Charge transfer with three strictly correlated electrons on 8 sites of a square lattice

A finite lattice model has three electrons, at most one per site. The sites are A (2,0), B (2,1), C (0,2), D (1,2), E (2,2), F (3,2), G (3,3), H (4,3):

      A
      B
  C D E F
        G H

The Coulomb pair energy 120/r is rounded to w = 120, 85, 60, 54, 42, 40, 38, 33, 29 at squared distances r² = 1, 2, 4, 5, 8, 9, 10, 13, 17. For 0 ≤ x ≤ 0.7 the mean occupations are ρ = A 0.2, B 0.3, C 0.1 + x, D 1 − x, E 0.7 − x, F 0.2, G x, H 0.5. A plan is a mixture of configurations (lists of occupied sites) with these means, and V(x) is the least mean repulsion of any plan.

The pair energies are
    B  C   D   E   F   G   H
A 120 42  54  60  54  38  33
B     54  85 120  85  54  42
C        120  60  40  38  29
D            120  60  54  38
E                120  85  54
F                    120  85
G                        120

Lower bounds. For a potential u on the sites, let c be the least of repulsion minus summed u over the 56 configurations. Averaging over a plan gives V(x) ≥ c + Σ u_i ρ_i(x), a line of slope u_C + u_G − u_D − u_E. Each u below is optimal at the stated x, and a configuration that attains c is in brackets.
1. At x = 0, u = (22, 98, 88, 164, 145, 65, 28, 0) has c = 234 − 331 = −97 (ADE) and Σuρ = 321.1 − 193x, so V ≥ 224.1 − 193x.
2. At x = 0.7, u = (0, 28, 66, 94, 50, 61, 91, 66) has c = 118 − 157 = −39 (ACG) and Σuρ = 189.2 + 13x, so V ≥ 150.2 + 13x.
3. Lines 1 and 2 cross at x ≈ 0.36, where u = (0, 47, 52, 99, 72, 65, 43, 15) has c = 168 − 164 = 4 (ADF) and Σuρ = 189.2 − 76x, so V ≥ 193.2 − 76x.
4. Lines 1 and 3 cross at x ≈ 0.26, where u = (19, 66, 71, 140, 113, 50, 28, 0) has c = 162 − 203 = −41 (ACE) and Σuρ = 259.8 − 154x, so V ≥ 218.8 − 154x.
5. Lines 2 and 3 cross at x ≈ 0.48, where u = (0, 44, 66, 110, 66, 62, 54, 29) has c = 146 − 164 = −18 (ADG) and Σuρ = 202.9 − 56x, so V ≥ 184.9 − 56x.
6. Lines 1 and 4 cross at x ≈ 0.14, where u = (22, 84, 74, 146, 131, 65, 28, 0) has c = 162 − 227 = −65 (ACE) and Σuρ = 287.7 − 175x, so V ≥ 222.7 − 175x.
7. Lines 3 and 4 cross at x ≈ 0.33, where u = (0, 47, 52, 121, 94, 65, 43, 15) has c = 168 − 186 = −18 (ADF) and Σuρ = 226.6 − 120x, so V ≥ 208.6 − 120x.
8. Lines 3 and 5 cross at x ≈ 0.42, where u = (0, 47, 66, 113, 72, 65, 57, 29) has c = 146 − 170 = −24 (ADG) and Σuρ = 211.6 − 62x, so V ≥ 187.6 − 62x.
9. Lines 2 and 5 cross at x ≈ 0.50, where u = (0, 29, 62, 91, 47, 58, 87, 66) has c = 146 − 178 = −32 (ADG) and Σuρ = 183.4 + 11x, so V ≥ 151.4 + 11x.
10. Lines 1 and 6 cross at x ≈ 0.08, where u = (22, 94, 84, 156, 141, 65, 28, 0) has c = 162 − 247 = −85 (ACE) and Σuρ = 308.7 − 185x, so V ≥ 223.7 − 185x.
11. Lines 4 and 6 cross at x ≈ 0.19, where u = (19, 81, 71, 140, 128, 65, 28, 0) has c = 162 − 218 = −56 (ACE) and Σuρ = 277.8 − 169x, so V ≥ 221.8 − 169x.

Upper bounds. At both ends, and wherever the highest line changes, a plan attains it:
x = 0: 0.4 DEH + 0.2 ADE + 0.2 BDF + 0.1 BDH + 0.1 CDE costs 0.4·212 + 0.2·234 + 0.2·230 + 0.1·165 + 0.1·300 = 224.1.
Lines 1 and 10, x = 0.4/8 = 0.05: 0.4 DEH + 0.2 ADE + 0.1 BDF + 0.1 BDH + 0.1 CDF + 0.05 BCE + 0.05 BDG costs 0.4·212 + 0.2·234 + 0.1·230 + 0.1·165 + 0.1·220 + 0.05·234 + 0.05·193 = 214.45.
Lines 10 and 6, x = 1/10 = 0.1: 0.4 DEH + 0.1 ACE + 0.1 ADE + 0.1 BDF + 0.1 BDG + 0.1 BDH + 0.1 CDF costs 0.4·212 + 0.1·162 + 0.1·234 + 0.1·230 + 0.1·193 + 0.1·165 + 0.1·220 = 205.2.
Lines 6 and 11, x = 0.9/6 = 0.15: 0.4 DEH + 0.15 ACE + 0.15 BDG + 0.1 BDH + 0.1 CDF + 0.05 ADF + 0.05 BDF costs 0.4·212 + 0.15·162 + 0.15·193 + 0.1·165 + 0.1·220 + 0.05·168 + 0.05·230 = 196.45.
Lines 11 and 4, x = 3/15 = 0.2: 0.3 DEH + 0.2 BDG + 0.1 ACE + 0.1 ADF + 0.1 BDH + 0.1 CDF + 0.1 CEH costs 0.3·212 + 0.2·193 + 0.1·162 + 0.1·168 + 0.1·165 + 0.1·220 + 0.1·143 = 188.
Lines 4 and 7, x = 10.2/34 = 0.3: 0.3 CEH + 0.2 BDG + 0.1 ADF + 0.1 ADG + 0.1 BDH + 0.1 CDF + 0.1 DEH costs 0.3·143 + 0.2·193 + 0.1·168 + 0.1·146 + 0.1·165 + 0.1·220 + 0.1·212 = 172.6.
Lines 7 and 3, x = 15.4/44 = 0.35: 0.35 CEH + 0.2 BDG + 0.15 ADG + 0.1 BDH + 0.1 CDF + 0.05 ADF + 0.05 DFH costs 0.35·143 + 0.2·193 + 0.15·146 + 0.1·165 + 0.1·220 + 0.05·168 + 0.05·183 = 166.6.
Lines 3 and 8, x = 5.6/14 = 0.4: 0.3 CEH + 0.2 ADG + 0.1 BCG + 0.1 BDG + 0.1 BDH + 0.1 CDF + 0.1 DFH costs 0.3·143 + 0.2·146 + 0.1·146 + 0.1·193 + 0.1·165 + 0.1·220 + 0.1·183 = 162.8.
Lines 8 and 5, x = 2.7/6 = 0.45: 0.25 CEH + 0.2 ADG + 0.2 BCG + 0.15 DFH + 0.1 BDH + 0.05 CDF + 0.05 CDG costs 0.25·143 + 0.2·146 + 0.2·146 + 0.15·183 + 0.1·165 + 0.05·220 + 0.05·212 = 159.7.
Lines 5 and 9, x = 33.5/67 = 0.5: 0.3 BCG + 0.2 ADG + 0.2 CEH + 0.2 DFH + 0.1 CDH costs 0.3·146 + 0.2·146 + 0.2·143 + 0.2·183 + 0.1·187 = 156.9.
Lines 9 and 2, x = 1.2/2 = 0.6: 0.3 BCG + 0.2 ADG + 0.2 CFH + 0.1 CDH + 0.1 CEH + 0.1 DGH costs 0.3·146 + 0.2·146 + 0.2·154 + 0.1·187 + 0.1·143 + 0.1·212 = 158.
x = 0.7: 0.3 BCG + 0.2 ACG + 0.2 CFH + 0.2 DGH + 0.1 CDH costs 0.3·146 + 0.2·118 + 0.2·154 + 0.2·212 + 0.1·187 = 159.3.
Mixing neighbouring plans attains it in between, so V is exact throughout. Its greatest sag below its end-to-end chord is 25.1, and relative to that the largest gap was 44% with 2 lines, 20% with 3, 5.4% with 4, 4.2% with 5, 3.8% with 6, 0.89% with 7 to 9 and 0.85% with 10.

At a kink two potentials are optimal, so their difference stops a combination of counts n from fluctuating:
x | slope | in every optimal plan
0.05 | −193 → −185 | 2n(D) + n(BCE) = 3
0.1 | −185 → −175 | n(AFGH) = 1
0.15 | −175 → −169 | n(FGH) − n(D) = 0
0.2 | −169 → −154 | n(BEF) = 1
0.3 | −154 → −120 | n(FGH) = 1
0.35 | −120 → −76 | n(DE) = 1
0.4 | −76 → −62 | n(CDGH) = 2
0.45 | −62 → −56 | n(ACH) − n(E) = 1
0.5 | −56 → 11 | 56n(H) + 52n(G) + 19n(A) + 15n(CF) + 4n(B) = 71, and also n(GH) = 1
0.6 | 11 → 13 | n(CG) − 3n(AH) − 4n(B) = −2, and also n(ACGH) = 2
For any bias b between −56 and 11, V(x) − bx is least at x = 0.5.